Consistent marginals for the spin-3/2 XX bond-alternating chain with a field along z

Each cell n ∈ ℤ has spins aₙ and bₙ of length 3/2 (ħ = 1), and

H = Σₙ [aˣₙbˣₙ + aʸₙbʸₙ + 2 (bˣₙaˣₙ₊₁ + bʸₙaʸₙ₊₁) − 1.5 (aᶻₙ + bᶻₙ)].

Bound the ground-state energy per cell, e, by requiring a cluster's density matrix to look translation invariant.

Gaps and percentages come from the printed, rounded numbers, unless stated otherwise.

On the consecutive sites a₁, b₁, a₂, sharing each term equally among its copies gives

K = aˣ₁bˣ₁ + aʸ₁bʸ₁ + 2 (bˣ₁aˣ₂ + bʸ₁aʸ₂) − (3/4) (aᶻ₁ + aᶻ₂) − (3/2) bᶻ₁,

whose translates add up to H. The lowest sectors of K begin at −8.165 for total Sᶻ = ½ (12 states), −8.4449 for 3/2 (10) and −8.034 for 5/2 (6). So e ≥ −8.4449 (bounds are verified and rounded outwards). Averaged over translations, the true state has the same reduced density matrix (marginal) on a₁ and a₂, and minimizing ⟨K⟩ under that condition raises the bound to −8.3465. To see what matters, each row below requires one more operator to have the same mean on all its copies in the cluster. Each was picked for its gain and simplicity, from up to 13 tried at that step.

operator | copies' means in the previous optimal density matrix | e ≥ | part of the full gain so far
aᶻₙ | 0.78, 0.32 | −8.3597 | 87%
(aᶻₙ)² | 0.760, 0.834 | −8.3465 | 100%

The multipliers of these conditions add terms that cancel between translates. Rounded, they give the certificate

K′ = aˣ₁bˣ₁ + aʸ₁bʸ₁ + 2 (bˣ₁aˣ₂ + bʸ₁aʸ₂) − 0.1 aᶻ₁ − 1.4 aᶻ₂ − 1.5 bᶻ₁ − 0.3 (aᶻ₁)² + 0.3 (aᶻ₂)².

The lowest sectors of K′ begin at −7.943 for total Sᶻ = −½, −8.334 for ½ and −8.3471 for 3/2. So e ≥ −8.3471. The last row's −8.3465 uses the multipliers before rounding, in a separate certificate.

On b₁…a₃, equal shares give −8.296, and equal marginals on b₁a₂ and b₂a₃ give −8.162.

operator | copies' means in the previous optimal density matrix | e ≥ | part of the full gain so far | lost if only this row is dropped (from unrounded values)
aᶻₙ | 0.32, 0.68 | −8.241 | 41% | 31%
bᶻₙ | 0.72, 0.33 | −8.181 | 86% | 5%
bᶻₙ(aᶻₙ₊₁)² | 0.18, 0.10 | −8.170 | 94% | under 0.1%
(aᶻₙ)² | 0.852, 0.806 | −8.16601 | 97% | 5%
(bᶻₙ)² | 0.809, 0.849 | −8.162 | 100% | 3%

Rounded, the multipliers of these conditions give

K″ = aˣ₂bˣ₂ + aʸ₂bʸ₂ + bˣ₁aˣ₂ + bʸ₁aʸ₂ + bˣ₂aˣ₃ + bʸ₂aʸ₃ − 1.25 aᶻ₂ − 0.25 aᶻ₃ − 0.25 bᶻ₁ − 1.25 bᶻ₂ + 0.25 (aᶻ₂)² − 0.25 (aᶻ₃)² − 0.25 (bᶻ₁)² + 0.25 (bᶻ₂)².

The multiplier of bᶻₙ(aᶻₙ₊₁)² rounds to zero. The lowest sectors of K″ begin at −8.152 for total Sᶻ = 1, −8.1624 for 2 and −7.901 for 3. So e ≥ −8.163. The last row's −8.162 uses the multipliers before rounding, in a separate certificate.

Matrix-product states of bond dimension χ give e ≤ −7.908 (χ = 2), −7.962 (χ = 4), −7.969 (χ = 8) and −7.970 (χ = 16 to 32). The best product state found has −7.500, so the correlation energy is about 0.470. The table's three lower bounds impose no condition, equal means for the terms of H, and equal marginals. The gap from the third to −7.970 is given relative to the correlation energy.

best cluster tried of each length | states | no condition | terms of H | marginals | gap | time
a₁b₁a₂ | 64 | −8.4449 | −8.3597 | −8.3465 | 80% | 0.4 s
b₁…a₃ | 256 | −8.296 | −8.181 | −8.162 | 41% | 0.2 s
a₁…a₃ | 1024 | −8.249 | −8.099 | −8.085 | 24% | 3 s

Hence −8.085 ≤ e ≤ −7.970. The lower bound comes from the marginals on a₁…a₃, by a separate certificate that is not printed. On a₁…a₃, operators outside H close 11% of the gap left at −8.099.

uncertified mean | optimum on 3 spins | on 5 | trial state
aˣₙbˣₙ + aʸₙbʸₙ | −2.301 | −2.142 | −2.063
bˣₙaˣₙ₊₁ + bʸₙaʸₙ₊₁ | −2.302 | −2.319 | −2.290
aᶻₙ | 0.538 | 0.438 | 0.442
bᶻₙ | 0.423 | 0.431 | 0.442
(aᶻₙ)² | 0.811 | 0.807 | 0.825

The optimum has entropy 0.01 bits on a₁b₁a₂ but 1.55 on a₁, a drop that no translation-invariant state can have. On a₁…a₃ the drop is 1.0 bits.

With coefficient g on O = aᶻₙ + bᶻₙ, equal marginals within a₁…a₃ and freshly optimized trial states with χ ≤ 16 give:

g | e ≥ | e ≤ | product state | gap | ⟨O⟩ at the optimum | in the trial state
−0.375 | −7.475 | −7.352 | −6.797 | 22% | 0.217 | 0.218
−0.75 | −7.597 | −7.475 | −6.938 | 23% | 0.427 | 0.437
−1.5 | −8.085 | −7.970 | −7.500 | 24% | 0.869 | 0.884
−2.25 | −8.909 | −8.804 | −8.438 | 29% | 1.348 | 1.345
−3 | −10.085 | −9.991 | −9.750 | 39% | 1.822 | 1.823